Closed-walk bounds for the Γ-matrix Kitaev model on the triangle-decorated hyperoctagon lattice, K = (1, 3)

Eight-level systems, each with seven anticommuting Hermitian matrices Γ that square to 1, sit on the infinite hyperoctagon lattice with an extra site joined to both ends of every bond. Its 3D cell has ten sites (A1 to A4, B1 to B6), and A3(0,1,0) is A3 shifted by (0,1,0) cells. Each cell's 18 bonds form two symmetry classes:
class 1, K₁ = 1: A1–A2, A1–A3(0,1,0), A1–A4(0,0,−1), A2–A3, A2–A4, A3–A4(1,0,0) (original bonds, making a connected net)
class 2, K₂ = 3: A1–B1, A1–B2(0,1,0), A1–B4(0,0,−1), A2–B1, A2–B3, A2–B6, A3–B2, A3–B3, A3–B5, A4–B4, A4–B5(−1,0,0), A4–B6 (making a connected net)
A site uses a different Γ for each of its bonds in H = Σ K ΓᵢΓⱼ. Bound the ground-state energy per site, e, without assuming a flux sector.

Bounds are rounded outwards (lower ones down, upper ones up). Gaps come from the printed bounds.

Kitaev's mapping turns H into free Majorana fermions with conserved bond signs uᵢⱼ = −uⱼᵢ = ±1. For the best signs, e = −⟨|ε|⟩/2, averaged over the eigenvalues ε of Mᵢⱼ = iKuᵢⱼ. Row sums show |ε| ≤ 12. The moments μₙ = ⟨εⁿ⟩ count closed walks, and odd loops cancel against their reverses. Let w₁ be the mean product of iu around these loops, from −1 (π flux) to 1:
w₁: A1–A2–A3–A4(1,0,0)–A2(1,0,0)–A1(1,0,0)–A4(1,0,−1)–A3(0,0,−1)–A2(0,0,−1)–A4(0,0,−1), six decagons a cell
With ΣK² = 30 at A1 and 18 at B1,
  μ₂ = 114/5
  μ₄ = 4566/5
  μ₆ = 209154/5
  μ₈ = 10242726/5
  μ₁₀ = 521976594/5 + 12w₁
  μ₁₂ = 27315162486/5 + 4176w₁ + 52488v
where −1 ≤ v ≤ 1 averages the 270 further loops a cell that 12 steps can trace.

Per cell, M maps the amplitudes of six B sites onto only four A sites, so 1/5 of the modes are zero in every sector. Leaving those out makes μ₀ = 4/5. Cauchy–Schwarz gives e ≥ −√(μ₀μ₂)/2 ≥ −2.1355. An even polynomial that touches t = |ε| from above at 3 and 7 uses more:
  53361 + 9223t² − 137t⁴ + t⁶ − 42000t = (t − 3)²(t − 7)²(121 + 20t + t²) ≥ 0.
Averaging gives 42000⟨|ε|⟩ ≤ 848478/5 for any flux. So e ≥ −141413/70000 > −2.0202.

For a trial sector, take u = 1 along each bond as listed, but −1 on A1–A2, A1–A3(0,1,0), A3–B3, A3–B5, A1(0,0,1)–B4 and A2(0,0,1)–B6(0,0,1), repeated by (1,1,0), (1,0,1) and (0,1,1). Then w₁ = −1/3, and this sector has μ₄ = 4566/5 and μ₆ = 209154/5. Hölder's inequality gives e ≤ −√(μ₂³/μ₄)/2 ≤ −1.8013, and polynomials under |ε| of degree 8, 12 and 32 give −1.9403, −1.9757 and −1.9975. An uncertified band sum is −1.9981.

Any even polynomial above |ε| on [0, 12] bounds e from below once every loop is given its worst flux. A linear program picks one of each degree, and Sturm's theorem checks it. The last two columns describe the uncertified optimum, and unlike the others use that two loops' signs can fix a third's.
degree | loop types | e ≥ | relative gap to −1.9975 | touches at t | w₁
2 | 0 | −2.1355 | 6.9% | 5.3 | –
4 | 0 | −2.0927 | 4.8% | 5.1, 12.0 | –
6 | 0 | −2.0177 | 1.0% | 3.4, 6.9 | –
8 | 0 | −2.0142 | 0.84% | 3.3, 6.9, 12.0 | –
10 | 1 | −2.0031 | 0.28% | 2.6, 5.5, 7.3 | 1
12 | 16 | −2.0024 | 0.25% | 2.6, 5.4, 7.3, 12.0 | 0.33
14 | 77 | −1.9999 | 0.12% | 2.3, 4.5, 6.5, 7.5 | 1

The best lower bound is the table's entry for degree 14, from a separate polynomial that isn't printed. So −1.9999 ≤ e ≤ −1.9975. The 0.0024 between the bounds is too wide for this energy argument to fix the sign of w₁.